Bounds from concavity in the extended Hubbard model on the chain at n = 1

Spin-½ electrons move on an infinite one-dimensional lattice. The bonds are j–(j+1). Each site has two bonds.

  H = Σ_bonds [−t T_ij + V q_i q_j] + Σ_sites (U/2) q_i²,

with T_ij = Σ_σ (c†_iσ c_jσ + h.c.) and q_i = n_i − 1. Here t = 1, V = 1.5 and U = 6. There is n = 1 electron per site, and e is the ground-state energy per site. What do energy bounds at other values of V prove about w = ⟨∂H/∂V⟩ per site, in any ground state at V = 1.5?

Bounds on e and w are rounded outwards (lower ones down, upper ones up). Gaps come from the printed numbers.

Here w = ⟨q_i q_j⟩, averaged over equivalent terms. The ground state at V = 1.5 is a trial state at any other V, so e(V) ≤ e(1.5) + (V − 1.5)w. A lower bound at a larger V therefore limits w from below, and one at a smaller V from above.

Lower bounds come from Anderson's argument. In a symmetry-averaged state equivalent terms have equal means, so one cell of H has the same mean as any cluster operator h with the same total coefficient for each type of term. That mean is at least the lowest level of h over all particle numbers. The coefficients are optimized on the sites 0 1 2 3, and then on 0 1 2 3 4 5 6 7, there with T_ij and S_i·S_j allowed on further pairs (S_i the spin at i), in 7 s a point. Upper bounds are from matrix-product states of bond dimension up to 56. The gap between the two is given relative to the energy that the upper bound gains over uncorrelated sites, filled at random so as to minimize just the on-site terms. These have energy 0.

At V = 1.5, with sites numbered from 1 as listed, the coefficients on four sites round to
  h = −0.5(T_12 + T_34)/2 − 0.5 T_23 + 0.22(q_1² + q_4²)/2 + 2.78(q_2² + q_3²)/2 + 0.75(q_1 q_2 + q_3 q_4)/2 + 0.75 q_2 q_3.
With 0, 1, 2, … electrons the lowest levels are about 4.50, 1.46, −0.28, −0.48, −0.622, −0.48, −0.28, 1.46, 4.50. The proved minimum gives e ≥ −0.6218.

At V = 3, the coefficients on four sites round to
  h = −0.5(T_12 + T_34)/2 − 0.5 T_23 + 0.54(q_1² + q_4²)/2 + 2.46(q_2² + q_3²)/2 + 1.5(q_1 q_2 + q_3 q_4)/2 + 1.5 q_2 q_3.
The levels are about 6.00, 2.00, −0.18, −0.66, −0.904, −0.66, −0.18, 2.00, 6.00. The proved minimum gives e ≥ −0.9043.

The table's other lower bounds, including all those on 8 sites, come from separate certificates that are not shown. Unless stated otherwise, what follows uses the better lower bound in each row.
V | lower bound, 4 sites | lower bound, 8 sites | upper bound | gap
0 | −0.4916 | −0.4299 | – | –
0.375 | −0.5184 | −0.4515 | – | –
0.75 | −0.5484 | −0.4753 | −0.4639 | 2.5%
1.125 | −0.5824 | −0.5017 | – | –
1.5 | −0.6218 | −0.5313 | −0.5173 | 2.7%
2.25 | −0.7261 | −0.6040 | – | –
3 | −0.9043 | −0.7226 | −0.6812 | 6.1%
4.5 | −1.8172 | −1.7631 | – | –
6 | −3.1789 | −3.1657 | – | –

The chords from V = 1.5 are:
  to 0: w ≤ (−0.5173 + 0.4299)/1.5 ≤ −0.058
  to 0.375: w ≤ (−0.5173 + 0.4515)/1.125 ≤ −0.058
  to 0.75: w ≤ (−0.5173 + 0.4753)/0.75 ≤ −0.056
  to 1.125: w ≤ (−0.5173 + 0.5017)/0.375 ≤ −0.041
  to 2.25: w ≥ (−0.6040 + 0.5173)/0.75 ≥ −0.116
  to 3: w ≥ (−0.7226 + 0.5173)/1.5 ≥ −0.137
  to 4.5: w ≥ (−1.7631 + 0.5173)/3 ≥ −0.416
  to 6: w ≥ (−3.1657 + 0.5173)/4.5 ≥ −0.589
So −0.116 ≤ w ≤ −0.058, from V = 2.25 and 0.375. The trial state has −0.079 (uncertified). With four sites the range is −0.258 to −0.017. The short chord to 1.125 is not the best, and over so small a step the gap 0.014 amounts to 0.037 in w.

At V = 0.75 the best chords go to 1.5 and 0: w ≥ (−0.5313 + 0.4639)/0.75 ≥ −0.090 and w ≤ (−0.4639 + 0.4299)/0.75 ≤ −0.045, against −0.064 in the trial state.
At V = 3 the best chords go to 4.5 and 2.25: w ≥ (−1.7631 + 0.6812)/1.5 ≥ −0.722 and w ≤ (−0.6812 + 0.6040)/0.75 ≤ −0.102, against −0.171 in the trial state.
Thus w falls by at least 0.012 from V = 0.75 to 3. Concavity also fills in the table: e(1.875) is at least the average of −0.5313 and −0.6040, so at least −0.5677, and at most −0.5173 + 0.375 × (−0.058) ≤ −0.5390.